Solvable potentials from below for a sech-type well on the line

(a) A particle on the line has H = −d²/dx² + V with V = −12 sech²x − 2 sech⁴x (ħ²/2m = 1). E₀ < E₁ < … are its levels among even states. Bound the first levels from below, each by its own solvable potential, and enclose the spacing E₁ − E₀.
(b) As in (a), with V = −60 sech²x − 2 sech⁴x.

Bounds are rounded outwards (lower ones down, upper ones up). Percentages and bounds on E₁ − E₀ come from the rounded numbers as printed.

(a) Put y = sech²x ∈ (0, 1], so that y′ = −2y tanh x, tanh²x = 1 − y and V = −12y − 2y².

By the min–max principle, V ≥ V₀ + C everywhere puts each level at least C above the matching level of V₀. The best V₀ can differ for each n.

Level n = 0. The Pöschl–Teller potential V₀ = −221y/16 has levels eₙ = −(13/4 − 2n)² for n < 13/8, and a continuum from 0. Since
  V − V₀ + 3/16 = 3/16 + 29y/16 − 2y² = (1 − y)(3/16 + 2y) ≥ 0
min–max gives E₀ ≥ −169/16 − 3/16 = −43/4.

Level n = 1. The Pöschl–Teller potential V₀ = −8774y/625 has levels eₙ = −(82/25 − 2n)² for n < 41/25, and a continuum from 0. Since
  V − V₀ = 1274y/625 − 2y² = y(1274/625 − 2y) ≥ 0
min–max gives E₁ ≥ −1024/625.

Upper bounds. The eigenvalues of H on any two-dimensional subspace, its Ritz values, lie above E₀ and E₁ in turn. Take φ = (sech x)^(5/4) and the orthogonal χ = (y − 5/7)φ. Matrix elements are taken as (g, Hh) = ∫(g′h′ + Vgh). Averaging over the normalized φ², ⟨yⁿ⁺¹⟩/⟨yⁿ⟩ = (4n + 5)/(4n + 7), so ⟨y⟩ = 5/7, ⟨y²⟩ = 45/77, ⟨y³⟩ = 39/77 and ⟨y⁴⟩ = 663/1463. Then
  (φ, Hφ) = ⟨25/16 − 217y/16 − 2y²⟩ = 25/16 − 155/16 − 90/77 = −5725/616
  (φ, Hχ) = ⟨−125/112 + 55y/4 − 1639y²/112 − 2y³⟩ = −125/112 + 275/28 − 6705/784 − 78/77 = −927/1078
  (χ, Hχ) = ⟨625/784 − 1425y/112 + 25471y²/784 − 2207y³/112 − 2y⁴⟩ = 625/784 − 7125/784 + 1146195/60368 − 86073/8624 − 1326/1463 = −13693/71687
  ‖χ‖² = ⟨25/49 − 10y/7 + y²⟩ = 25/49 − 50/49 + 45/77 = 40/539
The Ritz values solve (E + 5725/616)(E + 13693/5320) = 859329/86240, so E₀ ≤ −49607/8360 − √((98313/29260)² + 859329/86240) < −10.54 and E₁ ≤ −49607/8360 + √((98313/29260)² + 859329/86240) < −1.32.

So −10.75 ≤ E₀ ≤ −10.54 and −1.64 ≤ E₁ ≤ −1.32, which gives 8.90 ≤ E₁ − E₀ ≤ 9.43. Numerically (not certified) the levels are −10.545 and −1.326, so the lower bounds −10.75 and −1.64 miss by 2.2% and 3.4% of the first spacing.

(b) Put y = sech²x ∈ (0, 1], so that y′ = −2y tanh x, tanh²x = 1 − y and V = −60y − 2y².

Level n = 0. The Pöschl–Teller potential V₀ = −3953y/64 has levels eₙ = −(59/8 − 2n)² for n < 59/16, and a continuum from 0. Since
  V − V₀ + 15/64 = 15/64 + 113y/64 − 2y² = (1 − y)(15/64 + 2y) ≥ 0
min–max gives E₀ ≥ −3481/64 − 15/64 = −437/8.

Level n = 1. The Pöschl–Teller potential V₀ = −154611y/2500 has levels eₙ = −(369/50 − 2n)² for n < 369/100, and a continuum from 0. Since
  V − V₀ + 1/6 = 1/6 + 4611y/2500 − 2y² = 2y(1 − y) + (1/6 − 389y/2500) ≥ 0
min–max gives E₁ ≥ −72361/2500 − 1/6 = −218333/7500.

Level n = 2. The Pöschl–Teller potential V₀ = −620021y/10000 has levels eₙ = −(739/100 − 2n)² for n < 739/200, and a continuum from 0. Since
  V − V₀ = 20021y/10000 − 2y² = y(20021/10000 − 2y) ≥ 0
min–max gives E₂ ≥ −114921/10000.

Upper bounds. Take φ = (sech x)^(11/2) and the orthogonal χ = (y − 11/12)φ. Averaging over the normalized φ², ⟨yⁿ⁺¹⟩/⟨yⁿ⟩ = (2n + 11)/(2(n + 6)), so ⟨y⟩ = 11/12, ⟨y²⟩ = 143/168, ⟨y³⟩ = 715/896 and ⟨y⁴⟩ = 12155/16128. Then
  (φ, Hφ) = ⟨121/4 − 361y/4 − 2y²⟩ = 121/4 − 3971/48 − 143/84 = −18205/336
  (φ, Hχ) = ⟨−1331/48 + 5951y/48 − 1193y²/12 − 2y³⟩ = −1331/48 + 65461/576 − 170599/2016 − 715/448 = −605/2016
  (χ, Hχ) = ⟨14641/576 − 87241y/576 + 8647y²/36 − 1351y³/12 − 2y⁴⟩ = 14641/576 − 959651/6912 + 1236521/6048 − 137995/1536 − 12155/8064 = −30635/96768
  ‖χ‖² = ⟨121/144 − 11y/6 + y²⟩ = 121/144 − 121/72 + 143/168 = 11/1008
The Ritz values solve (E + 18205/336)(E + 2785/96) = 33275/4032, so E₀ ≤ −18635/448 − √((16915/1344)² + 33275/4032) < −54.50 and E₁ ≤ −18635/448 + √((16915/1344)² + 33275/4032) < −28.68.

So −54.63 ≤ E₀ ≤ −54.50 and −29.12 ≤ E₁ ≤ −28.68, which gives 25.38 ≤ E₁ − E₀ ≤ 25.95. Numerically (not certified) the levels are −54.505, −28.689 and −11.141, so the lower bounds −54.63, −29.12 and −11.50 miss by 0.48%, 1.7% and 1.4% of the first spacing.